Quantum bond vibrations in the dication of perylene, C₂₀H₁₂²⁺

In a Su–Schrieffer–Heeger model without Coulomb terms, 18 π electrons in all, each of spin ½, move on 20 carbon atoms, bonded along 1–2–3–4–5–6–7–8–9–10–1, 3–8, 7–19–20–11–12–13–14–15–16–17–18–19, 9–11, 15–20. The one-electron matrix h has −t on each of the 24 bonds, and each t is the coordinate of its own untruncated oscillator, with the potential (t − 1)²/κ and the quantum ω. In units of an unstrained bond's hopping, κ = 0.6 and ω = 0.2. Enclose the ground energy E, counted from the free oscillators' zero-point energy.

Bounds are rounded outwards (lower ones down, upper ones up), and both terms of a bond's energy are rounded so as to lower it. The tables' gaps come from the printed numbers.

At t = 1, det(x + h) = (x − 1)⁴(x + 1)⁴(x³ − 3x − 1)(x³ − 3x + 1)(x³ + 2x² − 5x − 9)(x³ − 2x² − 5x + 9). The occupied Hückel levels are −2.588, −2.182, −1.879, −1.594, −1.532, −1.000, −1.000, −1.000, −1.000, which before rounding give −27.551. A Lewis structure that doubles 1–10, 2–3, 4–5, 6–7, 8–9, 11–20, 12–13, 14–15, 16–17, at t = 1.6, gives E ≤ −9·2.6 = −23.4.

At any geometry the electrons' energy is at least −tr|X| − 2μ, with X = h − μ, and tr|X| ≤ tr(A + XA⁻¹X)/2 for every matrix A > 0. That is quadratic in the t's, so H lies above a set of softened harmonic oscillators. For μ = 0 and a diagonal A, each atom adds −A/2. A bond gains −ct², with c the mean of 1/A on its two atoms, and its ground energy is −c/(1 − κc) + (ω/2)(√(1 − κc) − 1).
A = 2.2, as in McClelland's bound, gives E ≥ −20·1.1 − 24(0.625 + 0.0148) = −37.3552. Better, take A = 2 on the twelve atoms with two bonds and 2.4 on the eight atoms with three bonds:
eight bonds of type 2–2: c = 1/2, 1 − κc = 7/10, energy −0.7143 − 0.0164
eight bonds of type 2–3: c = 11/24, 1 − κc = 29/40, energy −0.6322 − 0.0149
eight bonds of type 3–3: c = 5/12, 1 − κc = 3/4, energy −0.5556 − 0.0134
So E ≥ −(12·2 + 8·2.4)/2 − 8·0.7307 − 8·0.6471 − 8·0.569 = −37.1744.

From above, relaxing the bonds to t = 1 + κp, with p the bond order, moves the levels to −3.43, −2.93, −2.53, −2.13, −2.13, −1.39, −1.38, −1.35, −1.32, at an elastic cost of 4.815. From the unrounded levels, that determinant gives E ≤ −32.362, and mixing in states with one phonon and one electron–hole pair gives E ≤ −32.509 (30 ms). The unrounded levels' HOMO–LUMO gap goes from 0.653 to 0.880. The tables give upper minus lower bound relative to the upper bound's gain over Hückel, here 4.958. The choice A = |X|, with μ at the Fermi level, makes the inequality exact at one geometry. At the relaxed one its diagonal is 1.89, 1.80, 2.16, 1.80, 1.89, 1.81, 2.11, 2.09, 2.11, 1.81, 2.11, 1.81, 1.89, 1.80, 2.16, 1.80, 1.89, 1.81, 2.11, 2.09. The first two rows are worked above, and each later bound is a separate certificate with a full matrix A.
A | E ≥ | gap
a number | −37.3552 | 98%
by number of bonds | −37.1744 | 94%
|X| with every t ≈ 1.34 | −33.235 | 15%
|X| at the relaxed geometry | −33.125 | 12%
optimized (30 ms) | −33.024 | 10%

At the relaxed geometry the comparison potential touches the true one and is convex, so for classical nuclei that geometry is the global minimum (to 10⁻⁶ in energy). The optimized A leaves frequencies of 0.64 to 0.85 times ω. Against the determinant it loses 0.662, 6.3% of that in the potential's minimum and 93.7% in zero-point energy, while the phonon admixture gains 0.147. Uncertified:
bonds | Hückel p | relaxed t | mean t in the lower bound
1–2, 4–5, 13–14, 16–17 | 0.63 | 1.38 | 1.38
1–10, 5–6, 12–13, 17–18 | 0.69 | 1.42 | 1.40
2–3, 3–4, 14–15, 15–16 | 0.55 | 1.33 | 1.32
3–8, 15–20 | 0.53 | 1.31 | 1.31
6–7, 9–10, 11–12, 18–19 | 0.52 | 1.30 | 1.32
7–8, 8–9, 11–20, 19–20 | 0.53 | 1.32 | 1.31
7–19, 9–11 | 0.51 | 1.31 | 1.29

one change | range of relaxed t | E ≥, relaxed A | E ≥, optimized A | E ≤ | gap
ω = 0.03 | as above | −32.477 | −32.469 | −32.387 | 1.7%
ω = 0.3 | as above | −33.506 | −33.326 | −32.571 | 15%
ω = 0.5 | as above | −34.268 | −33.894 | −32.677 | 24%
ω = 1 | as above | −36.172 | −35.178 | −32.883 | 43%
κ = 0.1 | 1.05 to 1.07 | −28.495 | −28.483 | −28.384 | 12%
κ = 0.2 | 1.10 to 1.14 | −29.431 | −29.405 | −29.214 | 11%
κ = 0.3 | 1.15 to 1.21 | −30.361 | −30.319 | −30.041 | 11%
κ = 1.2 | 1.59 to 1.86 | unstable | −38.346 | −37.414 | 9.4%
κ = 1.5 | 1.73 to 2.08 | unstable | −40.992 | −39.857 | 9.2%